Bounding an observable with 2-RDM conditions: 5 electrons in 7 orbitals of HS···H···BeH with H1 2.03 Å from S and 1.32 Å from Be

The reacting complex HS···H···BeH, with H1 2.03 Å from S and 1.32 Å from Be, in a straight line. It lies in the xy plane. Bond lengths in Å: Be–H5 1.28. We keep 5 electrons in 7 localized ROHF/cc-pVDZ orbitals of the doublet, and freeze the other 18. Filled in the mean field: 1 = σ(H1–Be), 2 = σ(Be–H5). Half filled: 3 = p(S). Empty: 4 = p(Be), 5 = pz(Be), 6 = σ*(H1–Be), 7 = σ*(Be–H5).

H = Σ h_pq E_pq + ½ Σ (pq|rs)(E_pq E_rs − δ_qr E_ps), where E_pq = a_p†a_q + b_p†b_q, and a and b annihilate up and down electrons. Our bounds are for this finite model, defined by these rounded integrals, with h_pq = h_qp, (pq|rs) = (qp|rs) = (rs|pq) and all others zero. Repulsion integrals under 8 were replaced by their mean field. All energies are in millihartree.
h11 = −1799, h22 = −1664, h33 = −1189, h44 = −1297, h55 = −1295, h66 = −1067, h77 = −948, h12 = −14, h13 = 84, h16 = −106, h23 = −12, h26 = 2, h27 = 36, h36 = −52, h37 = 2, h46 = 3, h47 = 1, h67 = 187
(11|11) = 547, (11|22) = 232, (11|33) = 284, (11|44) = 314, (11|55) = 313, (11|66) = 516, (11|77) = 250, (22|22) = 573, (22|33) = 138, (22|44) = 330, (22|55) = 329, (22|66) = 257, (22|77) = 532, (33|33) = 442, (33|44) = 174, (33|55) = 174, (33|66) = 256, (33|77) = 146, (44|44) = 366, (44|55) = 327, (44|66) = 323, (44|77) = 329, (55|55) = 365, (55|66) = 323, (55|77) = 329, (66|66) = 523, (66|77) = 270, (77|77) = 531
(13|13) = 43, (14|14) = 24, (15|15) = 24, (16|16) = 120, (24|24) = 29, (25|25) = 29, (27|27) = 123, (36|36) = 15, (45|45) = 19, (46|46) = 29, (47|47) = 29, (56|56) = 29, (57|57) = 29
(11|12) = −8, (11|13) = −66, (11|16) = 115, (11|17) = −27, (11|26) = −18, (11|27) = 29, (11|37) = 12, (11|67) = 15, (22|13) = −36, (22|16) = −26, (22|17) = 13, (22|23) = 21, (22|26) = 26, (22|27) = −105, (22|36) = 26, (22|37) = −18, (22|67) = 13, (33|13) = 55, (33|16) = 37, (33|23) = −9, (33|27) = 11, (33|36) = −36, (33|37) = 15, (44|13) = −50, (44|16) = −24, (44|27) = 30, (44|36) = 30, (55|13) = −49, (55|16) = −24, (55|27) = 30, (55|36) = 30, (66|13) = −66, (66|16) = 120, (66|17) = −17, (66|26) = −17, (66|27) = 29, (66|67) = 15, (77|13) = −40, (77|16) = −25, (77|17) = 11, (77|23) = 18, (77|26) = 15, (77|27) = −114, (77|36) = 26, (77|37) = −17, (77|67) = 13
(12|16) = −9, (13|36) = −14, (14|24) = 14, (14|34) = −10, (14|46) = −24, (14|47) = 14, (15|25) = 14, (15|35) = −10, (15|56) = −24, (15|57) = 14, (16|36) = −25, (23|27) = −10, (24|46) = −15, (24|47) = 26, (25|56) = −15, (25|57) = 26, (27|37) = 9, (34|46) = 11, (35|56) = 11, (46|47) = −17, (56|57) = −17

We want two-sided bounds on A = m1n6, a charge correlation of σ(H1–Be) and σ*(H1–Be), in the lowest doublet. Which conditions matter for it? The variational 2-RDM (two-electron reduced density matrix) lower bound, or bootstrap, is a semidefinite program. Its unknowns are the one- and two-body moments (expectation values), and it minimizes ⟨H⟩ under conditions that the true state meets. The moments that it finds, the minimizer, need not be those of any state. They can be taken real, and averaged over spin rotations and the changes of orbitals' signs that leave H unchanged. For an open shell, averaging over rotations makes the program smaller but the bound weaker. We start with the sum rules ⟨N⟩ = 5, ⟨E_pq N⟩ = 5⟨E_pq⟩ and ⟨S²⟩ = ¾, and with ⟨O†O⟩ ≥ 0 for every O that removes two electrons (the P condition), adds two (Q) or moves one (G). To bound A, we minimize ⟨A⟩ or ⟨−A⟩ instead, with the ceiling ⟨H⟩ ≤ −5291.55, which is just above the energy of CISD (up to two electrons moved from 2210000). We build several such CI states with the help of the exact eigenvector, and pick one with a small error. At each step we try further conditions, going on to larger ones, up to a limit, if none gains much. We shortlist them by their results, and from that list keep the cheapest that narrows the range at least three quarters as much as the best. Tables also give the gain in the energy bound.

For orbital 1, say, n1 = E11, m1 = 2 − n1, q1 = n1 − 1, S1 is its spin, and z1, s1 and d1 project on zero, single and double occupation. A configuration lists the number of electrons in each orbital. We compare with a trial state, here the lowest doublet eigenvector, at −5291.989. Its main configurations, with their weights rounded down, are 2210000 97.8%, 2010002 0.72%, 0210020 0.68%, 1110200 0.09%, 1112000 0.09%, 1210010 0.08%. Numbers are computed in floating point unless they are called proved. Proved bounds are rounded outwards. Unproved energies and gains can be off by 1 in their last digit, as we round them so that they add up. Working uses the printed numbers, an expectation value given without working uses the unrounded moments, and a 0 may be a small number rounded.

The trial state has ⟨A⟩ = 0.0302. Adding λA to H, made Hermitian, would change its energy by λ⟨A⟩ − ½χλ² to second order, with χ = 0.168 per hartree. So actual states with a small extra energy g can shift ⟨A⟩ by about √(2χg). P, Q and G bound the energy by −5295.251, which is g = 3.701 below the ceiling, and that suggests a range of ±0.0353. Diagonalizing H + λA for all λ shows that actual doublet states within that g shift it by −0.0249 and +0.0455 at most.

Step 1. The range is 0.0087 to 0.0860, a width of 0.0773. We always look at the end that is further from the trial state's value. Here that is the upper end, the minimizer of ⟨−A⟩. We show a few of the moments, rounded, in units of 10⁻⁴. We mostly pick ones that differ a lot from the trial state's, or that A or a test below depends on.
moment | meaning | trial state | minimizer
m1 | holes in σ(H1–Be) | 203 | 500
n6 | electrons in σ*(H1–Be) | 166 | 448
z1 | σ(H1–Be) empty | 81 | 235
m1n6 | holes in σ(H1–Be) times electrons in σ*(H1–Be) | 302 | 860
S3·S6 | spin correlation of p(S) and σ*(H1–Be) | −3 | 44
E61² | a pair from σ(H1–Be) to σ*(H1–Be) | −1647 | −2689
E76m2 | an electron from σ*(H1–Be) to σ*(Be–H5), times holes in σ(Be–H5) | −48 | −83
Against the trial state, the minimizer changes the terms of H that move no electrons by +28.70. Among the others, it saves most on moving a pair from σ(H1–Be) to σ*(H1–Be) (−12.50).

In the first two steps we search separately for broken equations ⟨[H, E_pq]⟩ = 0, and may reserve a numbered test for one of them, even if other kinds of test promise more. To find the other numbered tests, we scan thousands of simple inequalities at the minimizer, and pick a few that it breaks, favouring short ones with a large estimated gain.

(1) An eigenstate's energy doesn't change to first order when σ*(Be–H5) is rotated into σ*(H1–Be), so ⟨[H, E67]⟩ = 0. We write out the commutator's largest terms, with the moments as plain numbers, and add the others last.
⟨[H, E67]⟩ = ⟨−243 n6 + 243 n7 + 120 E61E71 − 266 E76m1 − 123 E62E72 + 275 E76m2 + 253 n6E76 + …⟩ = −243(0.0448) + 243(0.0196) + 120(0.0378) − 266(−0.0158) − 123(0.0192) + 275(−0.0083) + 253(−0.0061) + 1.6 ≈ −1.97, which is impossible.

(2) An odd number of electrons in p(S) leaves a net spin. With Y = q3 and T = 2 S1 + S3, Y + 2Tz is odd, so its square is at least 1, and averaging over rotations gives 3Y² + 4T² ≥ 3.
⟨Y²⟩ = ⟨1 − s3⟩ = 10000 − 9889 = 111
⟨T²⟩ = ⟨3 s1 + ¾ s3 + 4 S1·S3⟩ = 3(31) + ¾(9889) + 4(−118) ≈ 7038
⟨3Y² + 4T² − 3⟩ = 3(111) + 4(7038) − 30000 = −1515, which is impossible. The trial state gives 368.

(3) While σ*(H1–Be) holds one electron, the other orbitals have spin 0 or 1, to make ½ in all. Then S6·S = ½(S² + S6² − (S − S6)²) is ¾ or −¼. So S6·S ≤ ¾ s6.
⟨S6·S⟩ = ⟨¾ s6 + S1·S6 + S2·S6 + S3·S6 + S4·S6 + S5·S6 + S6·S7⟩ = ¾(46) + 2 + 6 + 44 + 6 + 4 + (−11) = 85.5
⟨¾ s6 − S6·S⟩ = ¾(46) − 85.5 = −51, which is impossible. The trial state gives 7.6.

Erdahl's T1 condition is ⟨O†O + OO†⟩ ≥ 0 for any sum O of products of three annihilators. The three-body terms cancel. Braces limit O to some orbitals. We can ask that a few orbitals have a positive reduced density matrix, with only the electron numbers and spins that the other orbitals can complete. Its higher moments are new unknowns, shared with any other condition on those orbitals. The Brillouin conditions are ⟨[H, E_pq]⟩ = 0, which holds in any eigenstate. The stability condition is ⟨[O†, [H, O]]⟩ ≥ 0 for every combination O of the E_pq, which keeps N and S and so can't lower the energy.
A condition's cost is its number of Lagrange multipliers: one for an equation or inequality, and r(r + 1)/2 for each spin block with r rows, which makes 3724 for P, Q and G.
To search for good orbitals for a type of condition, we estimate the gains of many choices for the end that we look at, solve with up to three of the most promising, and list the best for that end. Other candidates may just take the orbitals of a numbered test. In all we solve with 13 conditions, and list 9.
condition | cost | energy gain | least ⟨A⟩ | greatest ⟨A⟩ | width
(2) alone | 1 | 0.241 | 0.0090 | 0.0845 | 0.0755
(1) alone | 1 | 0.000 | 0.0087 | 0.0856 | 0.0769
(3) for every choice of orbitals | 7 | 0.242 | 0.0092 | 0.0847 | 0.0755
Brillouin conditions | 21 | 0.000 | 0.0087 | 0.0855 | 0.0768
(2) for every choice of orbitals | 42 | 0.242 | 0.0090 | 0.0845 | 0.0755
density matrix of {1,3,6} | 104 | 0.765 | 0.0096 | 0.0752 | 0.0656
density matrices of {1,2,7}, {1,3,6} and {1,3,7} | 312 | 1.393 | 0.0112 | 0.0690 | 0.0578
T1 on {1,2,3,6,7} | 875 | 0.963 | 0.0100 | 0.0725 | 0.0625
stability condition | 1225 | 0.000 | 0.0087 | 0.0860 | 0.0773
The Brillouin conditions close 0% of the energy gap, and 1% of the range. We keep the density matrices of {1,2,7}, {1,3,6} and {1,3,7}.

Step 2. We look at the upper end, the minimizer of ⟨−A⟩.
moment | meaning | trial state | minimizer
d5 | pz(Be) doubly occupied | 24 | 43
n6 | electrons in σ*(H1–Be) | 166 | 372
m1n6 | holes in σ(H1–Be) times electrons in σ*(H1–Be) | 302 | 690
S3·S5 | spin correlation of p(S) and pz(Be) | 0 | 10
E61² | a pair from σ(H1–Be) to σ*(H1–Be) | −1647 | −2443

(4) Let T = S4 + S5, the spin of p(Be) and pz(Be), and R = S − T. They must couple to spin ½, so T·S = ½(S² + T² − R²) is 0 if T² = 0, and otherwise has these ranges: T² = ¾, −¼ to ¾; T² = 2, −½ to 1. So T² − T·S ≥ 0.
⟨T·R⟩ = ⟨S1·S4 + S2·S4 + S3·S4 + S4·S6 + S4·S7 + S1·S5 + S2·S5 + S3·S5 + S5·S6 + S5·S7⟩ = 0 + 3 + 3 + 4 + 1 + 5 + 4 + 10 + 5 + 2 = 37
With T·S = T² + T·R, ⟨T² − T·S⟩ = ⟨−T·R⟩ = −37, which is impossible. The trial state gives 0.

(5) The spin of σ*(H1–Be) can couple to pz(Be) only while that holds one electron, and S5·S6 is −¾ in a singlet and ¼ in a triplet. So S5·S6 ≤ ¼ s5.
⟨¼ s5 − S5·S6⟩ = ¼(6) − 5 = −3.5, which is impossible. The trial state gives 0.

T2 is like T1, but for products of a creator followed by two annihilators. T2′ extends T2 by letting each of its two squares add its own single annihilators, on any of the same orbitals, to O. Doublet or quartet limits O to that spin.
We solve with 16 conditions, and list 8.
condition | cost | energy gain | least ⟨A⟩ | greatest ⟨A⟩ | width
(4) alone | 1 | 0.042 | 0.0113 | 0.0687 | 0.0574
Brillouin conditions | 21 | 0.027 | 0.0112 | 0.0683 | 0.0571
(5) for every choice of orbitals | 42 | 0.043 | 0.0113 | 0.0687 | 0.0574
T2′ on {6,7} | 81 | 0.072 | 0.0113 | 0.0682 | 0.0569
quartet T1 on {1,2,3,4,6,7} | 210 | 0.021 | 0.0112 | 0.0688 | 0.0576
T1 on {1,3,6,7} | 220 | 0.044 | 0.0112 | 0.0685 | 0.0573
stability condition | 1225 | 0.000 | 0.0112 | 0.0690 | 0.0578
quartet T2 on {1,2,3,6,7} | 1275 | 0.594 | 0.0130 | 0.0626 | 0.0496
We keep quartet T2 on {1,2,3,6,7}.

Step 3. We look at the upper end, the minimizer of ⟨−A⟩.
moment | meaning | trial state | minimizer
m1 | holes in σ(H1–Be) | 203 | 375
n6 | electrons in σ*(H1–Be) | 166 | 336
m1n6 | holes in σ(H1–Be) times electrons in σ*(H1–Be) | 302 | 626
E76 | an electron from σ*(H1–Be) to σ*(Be–H5) | −50 | −96
E61² | a pair from σ(H1–Be) to σ*(H1–Be) | −1647 | −2327

Three sets in braces give the orbitals for each of O's three factors.
We solve with 17 conditions, and list 8.
condition | cost | energy gain | least ⟨A⟩ | greatest ⟨A⟩ | width
Brillouin conditions | 21 | 0.008 | 0.0130 | 0.0621 | 0.0491
T2 on {4}†{4}{1,2,3,6,7} | 70 | 0.059 | 0.0131 | 0.0617 | 0.0486
density matrix of {1,2,3} | 104 | 0.085 | 0.0133 | 0.0616 | 0.0483
T1 on {1,2,3,6}{1,2,3,6}{2,3,6,7} | 721 | 0.111 | 0.0133 | 0.0614 | 0.0481
density matrix of {1,2,6,7} | 847 | 0.578 | 0.0147 | 0.0544 | 0.0397
T1 on {1,3,4,5,6} | 875 | 0.092 | 0.0131 | 0.0613 | 0.0482
T1 on {1,3,4,5,6,7} | 2695 | 0.225 | 0.0135 | 0.0593 | 0.0458
T2 on {1,2,4}†{1,3,4,7}{2,3,4,6} | 4350 | 0.089 | 0.0133 | 0.0613 | 0.0480
We keep the density matrix of {1,2,6,7}.

Step 4. We look at the upper end, the minimizer of ⟨−A⟩.
moment | meaning | trial state | minimizer
d4 | p(Be) doubly occupied | 24 | 33
n6 | electrons in σ*(H1–Be) | 166 | 293
m1n6 | holes in σ(H1–Be) times electrons in σ*(H1–Be) | 302 | 544
E32 | an electron from σ(Be–H5) to p(S) | −34 | −93
E61² | a pair from σ(H1–Be) to σ*(H1–Be) | −1647 | −2191

(6) W = S3·S4 − 3 S4·S7 vanishes unless p(Be) has an unpaired electron. If only orbital 3 has one too, W ≥ −¾, and if only 7 has, W ≥ −¾. If both have, W is −½ in the quartet and ½ ± ½√13 in the doublets. So, rounding down, W ≥ −(11/8) s4.
⟨(11/8) s4 + S3·S4 − 3 S4·S7⟩ = (11/8)(3) + (−7) − 3(2) ≈ −8.9, which is impossible. The trial state gives 0.

(7) This tests the amplitude for moving an electron from σ(Be–H5) to p(S) with the T2′ operators u = E23a3, v = a2E23 and w = m2a3, writing (u,v) for ⟨u†v + vu†⟩.
(u,u) = ⟨½ − ½ q3 − ½ s3 + ½ m2q3⟩ = 5000 − ½(−28) − ½(9962) + ½(−42) = 12
(v,v) = ⟨m2 − z2 − 2 S2·S3⟩ = 239 − 102 − 2(11) = 115
(w,w) = ⟨m2 + 2 z2⟩ = 239 + 2(102) = 443
(u,v) = ⟨−½ E32 + ½ E32n3 + E32m2⟩ = −½(−93) + ½(−62) + (−3) = 12.5
(u,w) = ⟨½ E32 − ½ E32n3 + ½ E32m2⟩ = ½(−93) − ½(−62) + ½(−3) = −17
(v,w) = ⟨½ m2 + z2⟩ = ½(239) + 102 = 221.5
For O = 2u − 2v + w, (O,O) = 4(12) + 4(115) + 443 − 8(12.5) + 4(−17) − 4(221.5) = −103, which is impossible. The trial state gives 132.

A triangle inequality says that the probabilities of an occupation pattern on three spin orbitals and of its opposite have a nonnegative sum.
We solve with 13 conditions, and list 10.
condition | cost | energy gain | least ⟨A⟩ | greatest ⟨A⟩ | width
(6) alone | 1 | 0.000 | 0.0147 | 0.0544 | 0.0397
Brillouin conditions | 21 | 0.012 | 0.0148 | 0.0541 | 0.0393
(7) for every choice of orbitals | 42 | 0.006 | 0.0147 | 0.0543 | 0.0396
T2′ on {2,3} | 81 | 0.014 | 0.0148 | 0.0542 | 0.0394
density matrix of {3,4,7} | 104 | 0.001 | 0.0147 | 0.0544 | 0.0397
T2 on {4}†{4,7}{1,2,3,4,6} | 235 | 0.022 | 0.0148 | 0.0541 | 0.0393
all triangle inequalities | 728 | 0.000 | 0.0147 | 0.0544 | 0.0397
density matrix of {1,2,3,6} | 847 | 0.348 | 0.0165 | 0.0493 | 0.0328
T1 on {1,3,4,5,6} | 875 | 0.059 | 0.0149 | 0.0537 | 0.0388
density matrices of {1,2,3,6} and {1,2,3,7} | 1694 | 0.512 | 0.0178 | 0.0470 | 0.0292
We keep the density matrices of {1,2,3,6} and {1,2,3,7}.

For comparison, we add whole conditions to P, Q and G in place of ours.
condition | cost | energy gap | width | width with the Brillouin conditions too
all of T1 | 6958 | 1.334 | 0.0503 | 0.0501
all of T2′ | 74781 | 0.065 | 0.0261 | 0.0260

For the member of the multiplet with Sz = S, which S₊ annihilates, instead of the average over rotations, P, Q and G alone would cost 10675 and leave an energy gap of 1.550.

For the conditions that we kept, the Lagrange multipliers write A and −A as constants plus terms with nonnegative expectation values (sum-of-squares certificates, too long to print). Rounding them and the trial state, checking in exact arithmetic and rounding the result outwards proves 0.0177 ≤ ⟨A⟩ ≤ 0.0470.